Delsarte–Yudin bounds for 108 particles on the sphere S³ with the Yukawa repulsion exp(−6r)/r

N = 108 classical particles lie on the unit sphere in ℝ⁴, and r is the chord between two. The energy E sums exp(−6r)/r over all 5778 pairs, and E₀ is its minimum.

Bounds are rounded outwards (lower ones down, upper ones up). Gaps come from the printed bounds, and shares of the gap are rounded so that they add up.

Write exp(−6r)/r as f(t), with t = x·y = 1 − r²/2. The zonal polynomials of S³ are P₁ = t, P₂ = (4t² − 1)/3, P₃ = 2t³ − t, P₄ = (16t⁴ − 12t² + 1)/5, P₅ = (16t⁵ − 16t³ + 3t)/3, P₆ = (64t⁶ − 80t⁴ + 24t² − 1)/7, P₇ = 16t⁷ − 24t⁵ + 10t³ − t, … By the addition theorem, each structure factor S_k = 1 + (1/54) Σ_pairs P_k(t) is a sum of squares. For h = Σ c_k P_k,
E = 5832 c₀ − 54 h(1) + Σ_pairs (f − h) + 54 Σ_(k≥1) c_k S_k,
so E₀ ≥ 5832 c₀ − 54 h(1) if h ≤ f and c₁, c₂, … ≥ 0.

Where should h touch f? The uniform moments are ⟨t^j⟩ = 0, 1/4, 0, 1/8, 0, 5/64, 0, 7/128, 0, … If S₁ to S_m vanished, a particle's 107 partners would have Σ t^j = 108⟨t^j⟩ − 1 = −1, 26, −1, 25/2, −1, 119/16, −1, 157/32, −1, … up to j = m. Rule m, the Gauss or Radau quadrature for these sums, puts w partners at each root t of a polynomial. As f's derivatives are nonnegative, its Hermite interpolant there is an h ≤ f. Each has c_k ≥ 0, and proves E₀ ≥ 54 Σ w f. The last column is the rule's own 1 + Σ w P_(m+1)(t), which no real configuration can make negative. The table skips some m, and its entries are calculated from the unrounded t and w.
m | polynomial | t (w) | f(t) | lower bound | S_(m+1)
1 | 107t + 1 | −0.009 (107) | 0.0001397 | 0.8 | −35
2 | (t + 1)(106t − 25) | −1 (21.23), 0.236 (85.77) | 3.072×10⁻⁶, 0.0004859 | 2.2 | −38
3 | 103t² + 3t − 25 | −0.507 (52.93), 0.478 (54.07) | 1.721×10⁻⁵, 0.002134 | 6.2 | −20
4 | (t + 1)(150t² − 44t − 25) | −1 (7.51), −0.287 (59.06), 0.580 (40.43) | 3.072×10⁻⁶, 4.110×10⁻⁵, 0.004479 | 9.9 | −21
7 | 312t⁴ + 40t³ − 219t² − 15t + 17 | −0.816 (14.15), −0.334 (37.39), 0.264 (38.5), 0.757 (16.97) | 5.675×10⁻⁶, 3.397×10⁻⁵, 0.0005692, 0.02192 | 21.34 | −8.2
8 | (t + 1)(1360t⁴ − 304t³ − 816t² + 114t + 51) | −1 (1.82), −0.698 (20.61), −0.200 (37.04), 0.345 (33.1), 0.777 (14.43) | 3.072×10⁻⁶, 8.563×10⁻⁶, 5.918×10⁻⁵, 0.0009096, 0.02722 | 22.96 | −7.2
9 | 848t⁵ + 240t⁴ − 752t³ − 144t² + 123t + 9 | −0.876 (8.01), −0.537 (24.44), −0.070 (33.87), 0.410 (27.98), 0.790 (12.7) | 4.624×10⁻⁶, 1.539×10⁻⁵, 0.0001056, 0.001360, 0.03163 | 23.958 | −3.1
10 | (t + 1)(1824t⁵ + 80t⁴ − 1520t³ − 48t² + 228t + 3) | −1 (0.92), −0.803 (11.45), −0.454 (25.01), −0.013 (31.53), 0.433 (25.89), 0.794 (12.2) | 3.072×10⁻⁶, 5.927×10⁻⁶, 2.113×10⁻⁵, 0.0001372, 0.001574, 0.03300 | 24.199 | 1.1
At m = 11, 272t⁶ + 336t⁵ − 200t⁴ − 280t³ + 18t² + 42t + 1 has a root outside (−1, 1). Rule 10 has S₁₂ = 11, S₁₃ = −1.3, S₁₄ = −3.9, S₁₅ = 0.54, S₁₆ = 1.6.

For an explicit h of degree 7, round the nodes to −0.8, −0.8, −0.35, −0.35, 0.25, 0.25, 0.75, 0.75 (doubled where h is tangent). Calculated unrounded and shown to 6 decimals, f's divided differences are
order 0: 0.000006, 0.000006, 0.000032, 0.000032, 0.000525, 0.000525, 0.020322, 0.020322
order 1: 0.000021, 0.000057, 0.000128, 0.000823, 0.002925, 0.039592, 0.213079
order 2: 0.000082, 0.000157, 0.001158, 0.003503, 0.073336, 0.346972
order 3: 0.000167, 0.000954, 0.003908, 0.063484, 0.547273
order 4: 0.000749, 0.002814, 0.05416, 0.439808
order 5: 0.001967, 0.033126, 0.35059
order 6: 0.020103, 0.204815
order 7: 0.119169
h = 0.000006 + 0.000021(t + 0.8) + 0.000082(t + 0.8)² + 0.000167(t + 0.8)²(t + 0.35) + 0.000749(t + 0.8)²(t + 0.35)² + 0.001967(t + 0.8)²(t + 0.35)²(t − 0.25) + 0.020103(t + 0.8)²(t + 0.35)²(t − 0.25)² + 0.119169(t + 0.8)²(t + 0.35)²(t − 0.25)²(t − 0.75)
= −0.000207 + 0.001183t + 0.011008t² + 0.000086t³ − 0.068585t⁴ − 0.027987t⁵ + 0.145231t⁶ + 0.119169t⁷
= 0.005318 + 0.018548 P₁ + 0.030947 P₂ + 0.038186 P₃ + 0.035298 P₄ + 0.028269 P₅ + 0.015885 P₆ + 0.007448 P₇.
Here f − h = (t + 0.8)²(t + 0.35)²(t − 0.25)²(t − 0.75)² f⁽⁸⁾(ξ)/40320 ≥ 0, h(1) = 0.179899 and E₀ ≥ 21.3.

Rule 10 violates S₁₃ ≥ 0. Linear programs go further, with h ≤ f proved in interval arithmetic.
degree | k > 10 held at S_k ≈ 0 | nearest shells t (w) with w ≥ 0.01, uncertified | lower bound | next S_k ≤ −0.002 (k ≤ 30) | seconds
13 | 13 | −0.01 (31.35), 0.433 (25.81), 0.794 (12.18) | 24.204 | S₁₄ = −5.0 | 0.1
14 | 13, 14 | 0.029 (27.02), 0.441 (24.85), 0.795 (12.06) | 24.248 | S₁₅ = −3.6 | 0.1
15 | 13, 14, 15 | 0.095 (19.48), 0.45 (23.55), 0.795 (11.95) | 24.285 | S₁₆ = −4.0 | 0.09
16 | 13, 14, 15, 16 | 0.193 (13.62), 0.463 (21.25), 0.796 (11.82) | 24.324 | S₁₇ = −2.8 | 0.1
30 | 13, 14, 15, 16, 17, 18, 21, 22, 25, 26, 27, 28 | 0.287 (12.82), 0.482 (17.54), 0.797 (11.69) | 24.354 | – | 0.2

The best of 1000 numerical descents has, numerically, 21 kinds of site, with t from −0.999 to 0.835. Its verified energy gives 24.354 ≤ E₀ ≤ 24.641. Relative to the upper bound, the gap is 97% at degree 1, 91% at 2, 75% at 3, 60% at 4, 13% at 7, 6.8% at 8, 2.8% at 9, 1.8% at 10, 1.8% at 13, 1.6% at 14, 1.4% at 15, 1.3% at 16 and 1.2% at 30.

Of the remaining gap of 0.287, Σ (f − h) supplies 44.0% (all shares are uncertified, and from unrounded values). Here the trial's pairs are assigned to the relaxed optimum's nearest shell in t, for the first 7 of 12:
r | partners, relaxed | partners, trial | share of gap
0.637 | 11.7 | 11.78 | 39.9%
1.018 | 17.5 | 18.35 | 3.8%
1.194 | 12.8 | 12.44 | 0.3%
1.428 | 21.6 | 18.63 | under 0.1%
1.509 | 5.87 | 8.72 | under 0.1%
1.634 | 10.4 | 10.33 | under 0.1%
1.747 | 13.8 | 12.22 | under 0.1%
The S_k supply 56.0%, with 20.7% from those that the next table leaves out. Forbidding P_k at degree 30 adds the last column to the relative gap. A 0 means zero within the solvers' tolerance.
k | c_k | relaxed S_k | trial S_k | share of gap | loss
1 | 0.0249 | 0 | 0.00018 | 0.1% | 98%
2 | 0.0435 | 0 | 0.0023 | 1.9% | 93%
8 | 0.0154 | 0 | 0.036 | 10.4% | 11%
9 | 0.00680 | 0 | 0.087 | 11.1% | 4.4%
10 | 0.00187 | 0 | 0.22 | 7.9% | 0.34%
11 | 0 | 3.6 | 3.5 | 0% | 0
12 | 0 | 5.4 | 4.6 | 0% | 0
13 | 0.000651 | 0 | 0.32 | 3.9% | 0.21%

No slack term can exceed the gap, so a ground state has every r ≥ 0.31 (by interval bounds on the last f − h; the trial's least is 0.574) and S₁ ≤ 0.287/(54c₁) ≤ 0.22, or |Σx| ≤ 4.9.